A Delsarte–Yudin test of the axes through an extended cyclic code of length 6 and dimension 5 over GF(3) as a ground state of exp(−4r²) on ℝP¹¹

N = 243 undirected axes in ℝ¹² act as classical particles. Two at an angle θ have the distance r = sin θ. The energy E sums exp(−4r²) over all 29403 pairs, and E₀ is its minimum. The candidate is the axes through the sequences of length 5 over GF(3) that obey the linear recurrence with characteristic polynomial z⁵ + 2, each followed by its sum, with each symbol replaced by a vertex of an equilateral triangle centred at 0 and the whole vector normalized.

Bounds are rounded outwards (lower ones down, upper ones up). Unlike other decimals, differences from a bound (also as percentages) use its printed value.

Words that differ in w places have the inner product 1 − (1/4)w. The code is linear, and listing it gives each word's partners as 30 at w = 2, 40 at w = 3, 90 at w = 4, 60 at w = 5, 22 at w = 6. For axes these inner products are squared.

With t = cos²θ, a pair has f(t) = exp(4t − 4). The zonal polynomials of ℝP¹¹ are P₁ = (12t − 1)/11, P₂ = (224t² − 84t + 3)/143, P₃ = (384t³ − 288t² + 48t − 1)/143, P₄ = (12672t⁴ − 14784t³ + 5040t² − 504t + 7)/2431, … Decimals are calculated from unrounded values, and then rounded.
t | partners n | f | P₁ | P₂ | P₃ | P₄
0 | 90 | 0.0183156 | −1/11 | 3/143 | −1/143 | 7/2431
1/16 | 100 | 0.0235177 | −1/44 | −1/104 | 31/4576 | −383/113152
1/4 | 52 | 0.0497871 | 2/11 | −4/143 | −1/143 | 29/4862
So E/N = ½ Σ n f = 3.29455. The candidate's structure factors S_k = 1 + Σ n P_k are S₁ = 0, S₂ = 135/286, S₃ = 783/1144, S₄ = 382995/311168, so it's a 1-design. Any configuration's S_k are sums of squares, and for h = Σ c_k P_k,
2E/N = 243c₀ − h(1) + Σ n (f − h) + Σ_(k≥1) c_k S_k.
A bound needs h ≤ f and c₁, c₂, … ≥ 0.

Interpolating f at its own 0, 1/16, 1/16, 1/4, 1/4 gives Newton coefficients 0.0183156, 0.0832337, 0.173396, 0.288432, 0.326879, and h = 0.0287086 + 0.163869 P₁ + 0.27402 P₂ + 0.203779 P₃ + 0.0627085 P₄. It proves E₀/N ≥ 3.1215, and misses the candidate by (c₂S₂ + c₃S₃ + c₄S₄)/2 ≈ 0.173.

In an ideal 2-design, the 242 partners would have Σt = 77/4, Σt² = 187/56. Radau quadrature puts them at 0 and the root of 98t − 17, with weights 131.03, 110.97. The divided differences of f at 0, 17/98, 17/98 are
order 0: 0.0183156, 0.036658, 0.036658
order 1: 0.105739, 0.146632
order 2: 0.23574
Newton's products expand as
t = 1/12 + (11/12) P₁
t(t − 17/98) = 1/294 + (869/4704) P₁ + (143/224) P₂
So h = 0.027929 + 0.140477 P₁ + 0.150494 P₂. The slack f − h = t(t − 17/98)² f⁽³⁾(ξ)/6 is nonnegative, like every derivative of f. Hence E₀/N ≥ (243c₀ − h(1))/2 ≈ (243 × 0.027929 − 0.3189)/2, and
3.2339 ≤ E₀/N ≤ 3.2946.

These bounds differ by 0.0607, which is 32% of the 0.187 saved over random positions. Of the slack, 18.8% comes from t = 1/16, 22.6% from t = 1/4 and 58.6% from S₂. The candidate is not a ground state: numerical descent reaches a verified E/N ≤ 3.2499, which is below the candidate's E/N by 0.0447, or 74% of the gap. So 3.2339 ≤ E₀/N ≤ 3.2499.

Lower degrees give 3.04 (degree 1, contacts at 0.08).